Boundary terms in a cluster bound for the attractive Hubbard model on the plaquette ladder at n = 1

Spin-½ electrons move on an infinite one-dimensional lattice with sites A, B, C and D in each cell. Each cell's bonds, with the far end's cell offset in brackets, are of three types:
  α (in plaquettes): A–B, C–D, with t = 1
  β (in plaquettes): A–C, B–D, with t = 1
  γ (between plaquettes): B–A(1), D–C(1), with t = 0.3
Each site has three bonds.

  H = −Σ_bonds t T_ij + Σ_sites (U/2) q_i²,

with T_ij = Σ_σ (c†_iσ c_jσ + h.c.) and q_i = n_i − 1. Here U = −1. There is n = 1 electron per site, and e is the ground-state energy per site.

Take the cluster A0 B0 C0 D0 A1 C1, with sites numbered 1 to 6 in that order. Sites are named by position, so B1 is site B of cell 1. Which equalities between the means of equivalent operators raise its lower bound on e most, starting from equal weights?

Bounds are rounded outwards (lower ones down, upper ones up). Gaps and percentages come from the printed numbers.

Averaging a ground state over the lattice's symmetries keeps its energy and gives equivalent terms equal means. All sites are equivalent. So if a cluster operator h has the same total coefficient, for each type of term, as one cell of H, then 4e = ⟨h⟩, which is at least the lowest level λ of h over all sectors of particle number and Sᶻ. Particle–hole symmetry makes a chemical potential unnecessary. A cluster's means refer to the lowest state of h, or to a mixture if there are several. The cluster has the bonds α 12 34, β 13 24 56, γ 25 46. Equal weights give
  h = −(T_12 + T_34) − (2/3)(T_13 + T_24 + T_56) − 0.3(T_25 + T_46) − (1/3)(q_1² + q_2² + q_3² + q_4² + q_5² + q_6²),
and e ≥ −1.6504. The largest sector has 400 states. Some of the means that should agree are (uncertified)
  q_1² 0.587, q_2² 0.586, q_5² 0.603;
  T_13 0.166, T_24 0.018, T_56 1.805.

Upper bounds come from trial states. Uncorrelated sites, filled at random so as to minimize just the on-site terms, have energy −0.5. A Hartree–Fock state (densities that differ by up to 0.86 on equivalent sites) gives e ≤ −1.3692. Matrix-product states of bond dimension 16, 40 and 100 give e ≤ −1.3653, −1.3799 and −1.3842. A gap is the distance from a lower bound to −1.3842, relative to the energy −0.5 + 1.3842 = 0.8842 gained over the uncorrelated sites.

If operators F and G are equivalent in the lattice, a multiple of F − G may be added to h, and the best one forces ⟨F⟩ = ⟨G⟩. Below, operators are averaged over the permutations generated by (1 3)(2 4)(5 6). We write S_i for the spin at i, P_ij = c†_i↑ c†_i↓ c_j↓ c_j↑ + h.c., Y_ij = Σ_σ (c†_iσ c_jσ + h.c.)(n_i,−σ − n_j,−σ)², S_ij = ½ c†_i σ c_j + h.c. (σ being the Pauli matrices) and R_kij = c†_k↑ c†_k↓ (c_i↓ c_j↑ + c_j↓ c_i↑) + h.c. For the five types of operator whose means disagree most, among simple ones on up to three orbitals, imposing just the most violated relation gives
  T_56 − T_24, with mean 1.787: e ≥ −1.4960;
  Y_56 − Y_24, with mean 1.660: e ≥ −1.5158;
  q_2² T_56 − q_5² T_24, with mean 1.057: e ≥ −1.5389;
  P_56 − P_13, with mean 0.511: e ≥ −1.5824;
  q_1 q_3 − q_5 q_6, with mean 0.511: e ≥ −1.5902.
Each step below makes such trials and keeps the best, reoptimizing all coefficients. An arrow is a translation, and ~ another symmetry.
step | F | G | their sites | ⟨F⟩, ⟨G⟩ before | both after | lower bound | its rise as a share of the starting gap
1 | T_56 | T_24 | A1 C1 ~ B0 D0 | 1.805, 0.018 | 0.779 | −1.4960 | 58%
2 | q_5² q_6² | q_2² q_4² | A1 C1 ~ B0 D0 | 0.572, 0.336 | 0.355 | −1.4816 | 5.4%
3 | T_24 | T_13 | B0 D0 ~ A0 C0 | 0.802, 0.431 | 0.680 | −1.4757 | 2.2%
4 | q_5² T_46 | q_2² T_46 | A1 D0 C1 ~ B0 D0 C1 | 0.811, 0.750 | 0.769 | −1.4735 | 0.8%
5 | q_5² | q_1² | A1 → A0 | 0.603, 0.582 | 0.593 | −1.4730 | 0.2%
6 | q_5² T_24 | q_2² T_56 | A1 B0 D0 ~ B0 A1 C1 | 0.446, 0.424 | 0.428 | −1.4726 | 0.2%
7 | P_56 | P_24 | A1 C1 ~ B0 D0 | 0.101, 0.085 | 0.086 | −1.4725 | 0.04%
8 | q_2 q_4 | q_5 q_6 | B0 D0 ~ A1 C1 | −0.086, −0.100 | −0.086 | −1.4725 | 0%
9 | S_2·S_45 | S_5·S_26 | B0 D0 A1 ~ A1 B0 C1 | −0.161, −0.164 | −0.162 | −1.4724 | 0.04%
10 | Y_56 | Y_13 | A1 C1 → A0 C0 | 0.413, 0.405 | 0.407 | −1.4724 | 0%
11 | R_526 | R_245 | A1 B0 C1 ~ B0 D0 A1 | 0.211, 0.207 | 0.208 | −1.4723 | 0.04%

At step 2 the largest mismatch, 0.444 between T_24 and T_13, would have gained 0.0081, against 0.0144 for the one kept. Steps 2, 4, 6, 7, 8, 9, 10 and 11 bring in operators that h did not contain. Rounded to three decimals, the final certificate adds to h
  0.583(T_56 − T_24) + 0.103(q_5² q_6² − q_2² q_4²) + 0.121(T_24 − T_13) + 0.234(q_5² T_46 − q_2² T_46) + 0.189(q_5² − q_1²) + 0.21(q_5² T_24 − q_2² T_56) + 0.115(P_56 − P_24) + 0.043(q_2 q_4 − q_5 q_6) + 0.303(S_2·S_45 − S_5·S_26) + 0.025(Y_56 − Y_13) + 0.034(R_526 − R_245).
With 0, 1, 2, … electrons the lowest levels are about −2.00, −3.48, −5.25, −5.45, −5.62, −5.77, −5.889, −5.77, −5.62, −5.45, −5.25, −3.48, −2.00. The proved minimum gives e ≥ −5.8892/4 = −1.4723.

Optimizing the weights of H's terms imposes 4 relations and gives −1.4732. Whole families, with X_ij = Σ_σ (c†_iσ c_jσ + h.c.)(n_i,−σ − ½), add to that:
family | more relations | lower bound | share of that gap closed
+ X_ij | 2 | −1.4727 | 0.6%
+ q_k² T_ij | 4 | −1.4727 | 0.6%
+ S_i·S_j | 2 | −1.4727 | 0.6%
+ q_k² S_i·S_j | 6 | −1.4728 | 0.4%
+ S_k·S_ij | 2 | −1.4730 | 0.2%
+ R_kij | 2 | −1.4730 | 0.2%
+ Y_ij | 2 | −1.4730 | 0.2%
+ q_k T_ij | 2 | −1.4731 | 0.1%
+ P_ij | 2 | −1.4731 | 0.1%
+ q_i² q_j² | 2 | −1.4731 | 0.1%
+ q_i q_j | 2 | −1.4731 | 0.1%
+ the families on up to two orbitals together | 12 | −1.4723 | 1.0%
+ the families on up to three orbitals together | 28 | −1.4723 | 1.0%
The first eight families' largest mismatches at the optimized weights are X_26 −0.031 against X_54 −0.059; q_5² T_24 0.446 against q_2² T_56 0.429; S_2·S_4 −0.039 against S_5·S_6 −0.054; q_5² S_2·S_4 −0.029 against q_2² S_5·S_6 −0.037; S_2·S_45 −0.161 against S_5·S_26 −0.169; R_245 0.211 against R_526 0.191; Y_56 0.436 against Y_24 0.408; q_5 T_26 −0.191 against q_2 T_45 −0.211.
The last row took 0.4 s from a warm start, and the eleven chosen relations reach 100% of its gain over their starting point.

The gap 0.0881 of the best bound splits among the terms of H by the difference of their uncertified means:
term | coefficient per site | mean in the bound | in the best trial state | part of the gap
q_i² | −0.5 | 0.588 | 0.628 | −0.020
T_ij on α bonds | −0.5 | 1.284 | 1.035 | 0.125
T_ij on β bonds | −0.5 | 0.686 | 0.916 | −0.115
T_ij on γ bonds | −0.15 | 1.284 | 0.632 | 0.098

Result: −1.4723 ≤ e ≤ −1.3842, a gap of 10%. The lower bound comes from step 11, as worked above. The best mean-field energy found, −1.3692, is too high by 0.0150 to 0.1031.